Temple and Schur bounds for Mn₄ as a square

All 4 sites are Mn³⁺ (s = 2). H = Σ J Sᵢ·Sⱼ over 4 bonds (model values, cm⁻¹):
J = 11 on 1–4
J = 10 on 1–2, 2–3, 3–4
Bound E(S), the lowest energy of total spin S, and find the ground state's spin.

Bounds are rounded outwards (lower ones down, upper ones up), and the squared elements w and the terms of Schur's sum are rounded up. Errors and differences come from the printed numbers.

With S(…) summing spins, H is H₀ = 10 S(1,3)·S(2,4) plus V = S₁·S₄. If S(1,3) and S(2,4) have spins a and b, H₀ has Kambe's levels ε = −5 a(a+1) − 5 b(b+1) + 5 S(S+1). Also S₁·S₄ ≥ −2×(2 + 1) = −6.

By Weyl, a sector's nth level is at least its nth ε − 6; ρ is this bound for n = 2. Its first Kambe state has ⟨H⟩ = η ≥ E, where each bond of V adds J × projection factors × the dot product of the groups it joins. V's squared elements w to other states follow from 6j symbols, and only nonzero ones are listed. Temple gives E ≥ η − Σw/(ρ − η) if η < ρ. The Schur complement gives E ≥ L if L < ρ and Σ w/(ε − 6 − L) ≤ η − L.

S = 0, 5 multiplets: (a, b) = (4, 4) at ε = −200, (3, 3) at −120, (2, 2) at −60, (1, 1) at −20, …
  η = −200 + 1×(1/2)×(1/2)×(−20) = −205, and ρ = −126.
  To (3, 3) at −120: w < 1.2858
  Temple: E ≥ −205 − 1.2858/79 ≥ −205.01628.
  Schur: L = −205.01628 works, as 1.2858/79.01628 ≤ 0.016273 ≤ 0.01628.

S = 1, 12 multiplets: (a, b) = (4, 4) at ε = −190, (3, 4) at −150, (4, 3) at −150, (3, 3) at −110, …
  η = −190 + 1×(1/2)×(1/2)×(−19) = −194.75, and ρ = −156.
  To (3, 4) at −150: w = 5/16 = 0.3125
  To (4, 3) at −150: w = 5/16 = 0.3125
  To (3, 3) at −110: w < 1.206
  Temple: E ≥ −194.75 − 1.831/38.75 ≥ −194.7973.
  Schur: L = −194.7815 works, as 0.3125/38.7815 + 0.3125/38.7815 + 1.206/78.7815 ≤ 0.00806 + 0.00806 + 0.01531 = 0.03143 ≤ 0.0315.

Diagonalization certifies −205.0156820 ≤ E(0) ≤ −205.0156819. Errors from that upper end, relative to η − E ≈ −205 + 205.0156819 = 0.0156819, with Schur and Ritz keeping the lowest Kambe states exactly:
  Weyl: ≥ −206 (6277%)
  Temple: ≥ −205.01628 (3.8%)
  1 state: ≥ −205.01628 (3.8%), ≤ −205 (100%)
  2 states: ≥ −205.0156822 (<0.01%), ≤ −205.0156764 (0.035%)

For other spins Weyl gives E(2) ≥ −176 from (4, 4), E(3) ≥ −146 from (4, 4), E(4) ≥ −106 from (4, 4), and no less for the rest. So S = 0 is lowest, by between −194.7815 + 205.0156819 = 10.2341819 and −194.75 + 205.015682 = 10.265682 cm⁻¹.